Positive operators on three qubits: is AB + BA ≥ 0?

X, Y, Z are Pauli matrices, and a string is a product of them. Show that A and B are nonnegative, and decide whether AB + BA ≥ 0, as it would be for numbers.
  (a) A = 7 + 4X₁X₂ − Z₁Z₂ − 2Z₃; B = 3 − 2X₂X₃ − Z₂Z₃
  (b) A = 5 − X₁X₂ − Z₁Z₂ + 3Z₃; B = 4 − 3X₂X₃ + Z₂Z₃
  (c) A = 7 + 3X₁X₂ − 2Z₁Z₂ + Z₃; B = 7 − 4X₂X₃ − 3Z₂Z₃
  (d) A = 6 − 3X₁X₂ + 2Z₁Z₂ + Z₃; B = 4 + 3X₂X₃ − Z₂Z₃

Bounds are rounded outwards (lower ones down, upper ones up).

(a) A sum Σ aP of mutually anticommuting strings squares to Σ a², so it is at least −√(Σ a²). Splitting the terms into such groups,
  4X₁X₂ − Z₁Z₂ − 2Z₃ ≥ −7 (term by term)
and A ≥ 0. Likewise
  −2X₂X₃ − Z₂Z₃ ≥ −3 (term by term)
and B ≥ 0. If A and B commuted, that would settle it. But AB − BA = 8iX₁Y₂Z₃ + 4iZ₁Y₂X₃ + 8iX₂Y₃.

Anticommuting pairs drop out of the symmetric product: AB + BA = 42 − 16X₁X₃ + 24X₁X₂ + 2Z₁Z₃ − 6Z₁Z₂ + 4Z₂ − 12Z₃ − 28X₂X₃ − 14Z₂Z₃. The question is whether M = AB + BA = 42 + 2H is nonnegative, where H = −8X₁X₃ + 12X₁X₂ + Z₁Z₃ − 3Z₁Z₂ + 2Z₂ − 6Z₃ − 14X₂X₃ − 7Z₂Z₃.

Take the state (unnormalized, with Z = 1 on ↑):
  6|↑↑↑⟩ + 3|↑↓↓⟩ − |↓↑↓⟩ − 3|↓↓↑⟩ on sites 1, 2 and 3, with ⟨Z₂⟩ = ⟨Z₁Z₃⟩ = 19/55, ⟨Z₃⟩ = ⟨Z₁Z₂⟩ = ⟨Z₂Z₃⟩ = 7/11, ⟨X₁X₂⟩ = −42/55, ⟨X₁X₃⟩ = −6/11, ⟨X₂X₃⟩ = 42/55
This gives ⟨H⟩ = −8·(−6/11) + 12·(−42/55) + 19/55 − 3·(7/11) + 2·(19/55) − 6·(7/11) − 14·(42/55) − 7·(7/11) = −271/11 ≤ −24.6363. Then ⟨M⟩ = 42 + 2·(−271/11) = −80/11 ≤ −7.2727, so the inequality is false. M's least eigenvalue (uncertified) is about −7.447.

(b) Grouping the terms,
  −X₁X₂ − Z₁Z₂ + 3Z₃ ≥ −5 (term by term)
and A ≥ 0. Likewise
  −3X₂X₃ + Z₂Z₃ ≥ −4 (term by term)
and B ≥ 0. But AB − BA = 2iX₁Y₂Z₃ + 6iZ₁Y₂X₃ − 18iX₂Y₃.

Now AB + BA = 40 + 6X₁X₃ − 8X₁X₂ − 2Z₁Z₃ − 8Z₁Z₂ + 6Z₂ + 24Z₃ − 30X₂X₃ + 10Z₂Z₃. The question is whether M = AB + BA = 40 + 2H is nonnegative, where H = 3X₁X₃ − 4X₁X₂ − Z₁Z₃ − 4Z₁Z₂ + 3Z₂ + 12Z₃ − 15X₂X₃ + 5Z₂Z₃.

Take the state:
  7|↑↑↓⟩ + 3|↑↓↑⟩ + |↓↑↑⟩ + 3|↓↓↓⟩ on sites 1, 2 and 3, with ⟨Z₂⟩ = ⟨X₁X₃⟩ = 8/17, ⟨Z₃⟩ = ⟨Z₂Z₃⟩ = −12/17, ⟨X₁X₂⟩ = ⟨Z₁Z₂⟩ = ⟨X₂X₃⟩ = 12/17, ⟨Z₁Z₃⟩ = −8/17
This gives ⟨H⟩ = 3·(8/17) − 4·(12/17) + 8/17 − 4·(12/17) + 3·(8/17) + 12·(−12/17) − 15·(12/17) + 5·(−12/17) = −424/17 ≤ −24.9411. Then ⟨M⟩ = 40 + 2·(−424/17) = −168/17 ≤ −9.8823, so the inequality is false. M's least eigenvalue is about −10.006.

(c) Grouping the terms,
  3X₁X₂ − 2Z₁Z₂ + Z₃ ≥ −6 (term by term)
and A ≥ 1. Likewise
  −4X₂X₃ − 3Z₂Z₃ ≥ −7 (term by term)
and B ≥ 0. But AB − BA = 18iX₁Y₂Z₃ + 16iZ₁Y₂X₃ − 8iX₂Y₃.

Now AB + BA = 98 − 24X₁X₃ + 42X₁X₂ + 12Z₁Z₃ − 28Z₁Z₂ − 6Z₂ + 14Z₃ − 56X₂X₃ − 42Z₂Z₃. The question is whether M = AB + BA = 98 + 2H is nonnegative, where H = −12X₁X₃ + 21X₁X₂ + 6Z₁Z₃ − 14Z₁Z₂ − 3Z₂ + 7Z₃ − 28X₂X₃ − 21Z₂Z₃.

Take the state:
  3|↑↑↓⟩ + |↑↓↑⟩ − 4|↓↑↑⟩ − 7|↓↓↓⟩ on sites 1, 2 and 3, with ⟨Z₂⟩ = −1/3, ⟨Z₃⟩ = −41/75, ⟨X₁X₂⟩ = −2/3, ⟨X₁X₃⟩ = −38/75, ⟨Z₁Z₂⟩ = 41/75, ⟨Z₁Z₃⟩ = 1/3, ⟨X₂X₃⟩ = 62/75, ⟨Z₂Z₃⟩ = 11/15
This gives ⟨H⟩ = −12·(−38/75) + 21·(−2/3) + 6·(1/3) − 14·(41/75) − 3·(−1/3) + 7·(−41/75) − 28·(62/75) − 21·(11/15) = −4121/75 ≤ −54.9466. Then ⟨M⟩ = 98 + 2·(−4121/75) = −892/75 ≤ −11.8933, so the inequality is false. M's least eigenvalue is about −12.236.

(d) Grouping the terms,
  −3X₁X₂ + 2Z₁Z₂ + Z₃ ≥ −6 (term by term)
and A ≥ 0. Likewise
  3X₂X₃ − Z₂Z₃ ≥ −4 (term by term)
and B ≥ 0. But AB − BA = −6iX₁Y₂Z₃ + 12iZ₁Y₂X₃ + 6iX₂Y₃.

Now AB + BA = 48 − 18X₁X₃ − 24X₁X₂ − 4Z₁Z₃ + 16Z₁Z₂ − 2Z₂ + 8Z₃ + 36X₂X₃ − 12Z₂Z₃. The question is whether M = AB + BA = 48 + 2H is nonnegative, where H = −9X₁X₃ − 12X₁X₂ − 2Z₁Z₃ + 8Z₁Z₂ − Z₂ + 4Z₃ + 18X₂X₃ − 6Z₂Z₃.

Take the state:
  3|↑↑↑⟩ − 6|↑↓↓⟩ − 3|↓↑↓⟩ + |↓↓↑⟩ on sites 1, 2 and 3, with ⟨Z₂⟩ = ⟨Z₁Z₃⟩ = −19/55, ⟨Z₃⟩ = ⟨Z₁Z₂⟩ = −7/11, ⟨X₁X₂⟩ = 42/55, ⟨X₁X₃⟩ = −6/11, ⟨X₂X₃⟩ = −42/55, ⟨Z₂Z₃⟩ = 7/11
This gives ⟨H⟩ = −9·(−6/11) − 12·(42/55) − 2·(−19/55) + 8·(−7/11) + 19/55 + 4·(−7/11) + 18·(−42/55) − 6·(7/11) = −1563/55 ≤ −28.4181. Then ⟨M⟩ = 48 + 2·(−1563/55) = −486/55 ≤ −8.8363, so the inequality is false. M's least eigenvalue is about −9.000.